Delsarte–Yudin bounds for 26 axes on ℝP³ with the double-Gaussian potential exp(−2.5r²) − 0.5 exp(−7.5r²)

N = 26 undirected axes in ℝ⁴ act as classical particles. Two at an angle θ have the distance r = sin θ. (As unit quaternions they are orientations of a rigid body, and θ is half the rotation angle.) The energy E sums exp(−2.5r²) − 0.5 exp(−7.5r²) over all 325 pairs, and E₀ is its minimum. Particles may coincide.

Bounds are rounded outwards (lower ones down, upper ones up). Gaps and the slack on the trial come from the printed bounds.

Write exp(−2.5r²) − 0.5 exp(−7.5r²) as f(t), with t = cos²θ. The zonal polynomials of ℝP³ are P₁ = (4t − 1)/3, P₂ = (16t² − 12t + 1)/5, P₃ = (64t³ − 80t² + 24t − 1)/7, P₄ = (256t⁴ − 448t³ + 240t² − 40t + 1)/9, P₅ = (1024t⁵ − 2304t⁴ + 1792t³ − 560t² + 60t − 1)/11, … By the addition theorem, each structure factor S_k = 1 + (1/13) Σ_pairs P_k(t) is a sum of squares. For h = Σ c_k P_k,
E = 338 c₀ − 13 h(1) + Σ_pairs (f − h) + 13 Σ_(k≥1) c_k S_k,
so E₀ ≥ 338 c₀ − 13 h(1) if h ≤ f and c₁, c₂, … ≥ 0. Numerically f = 0.178 + 0.359 P₁ + 0.107 P₂ − 0.0454 P₃ − 0.0547 P₄ − 0.0288 P₅ − 0.0109 P₆ + … The negative P₃ term rules out h = f.

Linear programs find h, and interval arithmetic proves h ≤ f. The dual optimum (uncertified) gives a particle w partners at each contact point t, and its first negative S_k shows the least degree worth trying next.
degree | t (w) with w ≥ 0.01 | f(t) | lower bound | next S_k ≤ −0.002 (k ≤ 20) | seconds
1 | 0.22 (25) | 0.141 | 45.77 | S₂ = −3.3 | 0.06
2 | 0.167 (23.4), 1 (1.6) | 0.124, 0.5 | 47.983 | – | 0.06

The best of 300 descents puts the particles on 11 sites, to within r = 0.02: 4 sites holding 3 and 7 sites holding 2. Pairs of sites lie at t = 0 (×3), 0.051 (×6), 0.130 (×6), 0.160 (×12), 0.181 (×12), 0.211 (×4), 0.307 (×12). Its S_k start 0.010, 0.11, 5.2, 1.1, 2.3, 3.3. Its verified energy gives 47.983 ≤ E₀ ≤ 48.432. Random positions average 57.753, so the correlation energy (the amount that the upper bound saves) is 9.321. Relative to the correlation energy, the gap is 29% at degree 1 and 4.8% at 2.

A short certificate is exactly
h = 0.1611 + 0.283 P₁ + 0.055 P₂,
with h ≤ f proved on 9 subintervals. It has h(1) = 0.4991 against f(1) = 0.5, so E₀ ≥ 47.963. Its slack on the trial is 0.469. From unrounded values, the S_k supply 24.6% of that, including S₁ (8.1%) and S₂ (16.5%). The table shares out the rest, assigning the trial's pairs to the nearest local minimum of f − h.
t | P₁, P₂ | f | h | pairs | share of slack
0.167 | −0.111, −0.112 | 0.1237 | 0.1236 | 306 | 71.7%
1 | 1, 1 | 0.5000 | 0.4991 | 19 | 3.7%

The same h gives E₀ ≥ 0.08055N² − 0.24955N for every N.
N | lower | trial's sites × occupancy | upper
24 | 40.407 | 2×3 + 9×2 | 40.871
25 | 44.105 | 3×3 + 8×2 | 44.581
26 | 47.963 | 4×3 + 7×2 | 48.432
27 | 51.983 | 5×3 + 6×2 | 52.490
28 | 56.163 | 6×3 + 5×2 | 56.706

Must particles come close? If all pairs have r ≥ r₀, h ≤ f is only needed there, and degree 20 gives E ≥ 48.078 for r₀ = 0.05, E ≥ 48.354 for r₀ = 0.1 and E ≥ 49.364 for r₀ = 0.2. The last exceeds the upper bound, so every ground state has a pair with r < 0.2.